Bound states of a network with ten attractive vertices and two leads

The wires are AB, AJ, BC, BE, CF, EH, GI, LM of length 1; DG, HJ, IJ, KL of length 2; CD, EF, HK, IM of length 3. Half-infinite leads start at G and M. A continuous ψ has the energy ∫ψ′² + Σαψ(vertex)², with α = −2 at A, D, F, H and K; α = −1 at B, E, I, L and M; α = 0 at C, G and J. Count the levels λ = −κ² below the continuum, and bound them.

Bounds on λ and κ are rounded outwards (lower ones down, upper ones up), and for the supersolution κ coth κℓ is rounded down and κ/sinh κℓ up. Percentages and factors come from the printed bounds, and are rounded up.

For given vertex values, named after the vertices, the least energy is approached with ψ linear on the wires and nearly constant on the leads:

2B² + 7C²/3 − 7D²/6 + 4E²/3 − 2F²/3 + 3G²/2 − H²/6 + 5I²/6 + 2J² − 7K²/6 + L²/2 + M²/3 − 2AB − 2AJ − 2BC − 2BE − 2CD/3 − 2CF − DG − 2EF/3 − 2EH − 2GI − HJ − 2HK/3 − IJ − 2IM/3 − KL − 2LM
= −(7/6)(D + 2C/7 + 3G/7)² − (2/3)(F + 3C/2 + E/2)² + (12/7)(G + C/12 − 7I/12)² − (7/6)(K + 2H/7 + 3L/7)² + (5/7)(L + H/5 − 7M/5)² − (16/15)(M − 3H/16 + 5I/16)² + 2(B − A/2 − C/2 − E/2)² + (41/12)(C − 6A/41 + I/41)² + (E − A/2 − H)² − (135/164)(A + 82H/135 − 2I/135 + 164J/135)² − (1639/2160)(H + 151I/1639 − 232J/1639)² + (588/1639)(I − 215J/147)² + (362/147)J².

With six negative squares, there are exactly six negative levels.

Cutting every wire at its midpoint lowers all levels, and forcing ψ = 0 at a vertex's neighbours raises the lowest. Either way, each attractive vertex is left at the centre of a star, whose κ solves one equation.

vertex | cut star | pinned star
A | κ[2 tanh(κ/2)] = 2, κ ≤ 1.544 | unbound: Σ1/ℓ = 2 ≥ 2
B | κ[3 tanh(κ/2)] = 1, κ ≤ 0.84 | unbound: Σ1/ℓ = 3 ≥ 1
D, K | κ[tanh(κ) + tanh(3κ/2)] = 2, κ ≤ 1.142 | κ[coth(2κ) + coth(3κ)] = 2, κ ≥ 0.977
E | κ[2 tanh(κ/2) + tanh(3κ/2)] = 1, κ ≤ 0.693 | unbound: Σ1/ℓ = 7/3 ≥ 1
F | κ[tanh(κ/2) + tanh(3κ/2)] = 2, κ ≤ 1.304 | κ[coth(κ) + coth(3κ)] = 2, κ ≥ 0.787
H | κ[tanh(κ/2) + tanh(κ) + tanh(3κ/2)] = 2, κ ≤ 0.96 | κ[coth(κ) + coth(2κ) + coth(3κ)] = 2, κ ≥ 0.293
I | κ[tanh(κ/2) + tanh(κ) + tanh(3κ/2)] = 1, κ ≤ 0.627 | unbound: Σ1/ℓ = 11/6 ≥ 1
L | κ[tanh(κ/2) + tanh(κ)] = 1, κ ≤ 0.888 | unbound: Σ1/ℓ = 3/2 ≥ 1
M | κ[1 + tanh(κ/2) + tanh(3κ/2)] = 1, κ ≤ 0.524 | unbound: Σ1/ℓ = 4/3 ≥ 1

So −2.39 ≤ λ₁ ≤ −0.954.

For given vertex values, the least energy plus κ²∫ψ² is a quadratic form. Its matrix Q has the diagonal α + κ×(leads) + Σκ coth κℓ and the off-diagonals −κ/sinh κℓ. At κ = 1.03, (κ coth κℓ, κ/sinh κℓ) is (1.330, 0.843) for ℓ = 1; (1.064, 0.267) for ℓ = 2; (1.034, 0.094) for ℓ = 3. Rounded down and applied to (21, 10, 7, 13, 7, 19, 2, 9, 2, 6, 50, 13, 5), Q gives

A: 0.660×21 − 0.843×(10 + 6) = 0.372
B: 2.990×10 − 0.843×(21 + 7 + 7) = 0.395
C: 3.694×7 − 0.843×(10 + 19) − 0.094×13 = 0.189
D: 0.098×13 − 0.094×7 − 0.267×2 = 0.082
E: 2.694×7 − 0.843×(10 + 9) − 0.094×19 = 1.055
F: 0.364×19 − 0.843×7 − 0.094×7 = 0.357
G: 3.424×2 − 0.267×13 − 0.843×2 = 1.691
H: 1.428×9 − 0.843×7 − 0.267×6 − 0.094×50 = 0.649
I: 2.428×2 − 0.843×2 − 0.267×6 − 0.094×5 = 1.098
J: 3.458×6 − 0.843×21 − 0.267×(9 + 2) = 0.108
K: 0.098×50 − 0.094×9 − 0.267×13 = 0.583
L: 1.394×13 − 0.267×50 − 0.843×5 = 0.557
M: 2.394×5 − 0.094×2 − 0.843×13 = 0.823

Such a positive vector with no negative row (a supersolution) makes Q positive semidefinite, so λ₁ ≥ −1.0609. In general Q has one negative pivot for each level below −κ². Take the pivots from A to M.

At κ = 1.021 they are 0.651, 1.88, 3.30, 0.079, 2.25, 0.109, 2.41, 1.04, 2.11, 0.764, 0.068, 0.321, 0.114, and at 1.02 the negative one is M's −0.23, so −1.0425 ≤ λ₁ ≤ −1.0404.
At κ = 1.007 they are 0.634, 1.82, 3.25, 0.052, 2.20, 0.075, 1.67, 0.940, 1.93, −0.217, 0.078, 0.395, 0.674, and at 1.006 the negative ones are J's −0.39 and M's −1.5, so −1.0141 ≤ λ₂ ≤ −1.0120.
At κ = 0.983 they are 0.606, 1.70, 3.16, 0.0074, 2.08, −0.082, 8.29, 0.899, 2.20, −0.037, 0.192, 0.914, 1.41, and at 0.982 the negative ones are F's −0.13, J's −0.18 and L's −0.57, so −0.9663 ≤ λ₃ ≤ −0.9643.
At κ = 0.896 they are 0.509, 1.25, 2.80, −0.154, 1.66, −0.165, 3.75, 0.804, 1.90, 0.017, −0.434, 1.42, 1.57, and at 0.895 the negative ones are D's −0.16, F's −0.17, J's −0.029 and K's −0.0077, so −0.8029 ≤ λ₄ ≤ −0.8010.
At κ = 0.568 they are 0.211, −1.95, 3.28, −0.708, 2.21, −0.560, 2.61, 0.0070, 1.06, −8.75, 3.36, 0.755, 0.021, and at 0.567 the negative ones are B's −2.0, D's −0.71, F's −0.56, J's −18 and M's −0.0084, so −0.3227 ≤ λ₅ ≤ −0.3214.
At κ = 0.447 they are 0.131, −4.92, 2.83, −0.883, 1.82, −0.763, 2.36, −0.296, 0.808, 4.21, −0.653, 0.988, 0.00025, and at 0.446 the negative ones are B's −5.0, D's −0.88, F's −0.76, H's −0.30, K's −0.66 and M's −0.0040, so −0.19981 ≤ λ₆ ≤ −0.19891.

Against those upper bounds, κ² of the deepest cut stars overstates the binding energies by at most a factor of 2.3, 69%, 36%, 63%, a factor of 2.9 and a factor of 4.0, and the supersolution, with κ set just above the numerical ground state's, overstates the first by at most 2.0%.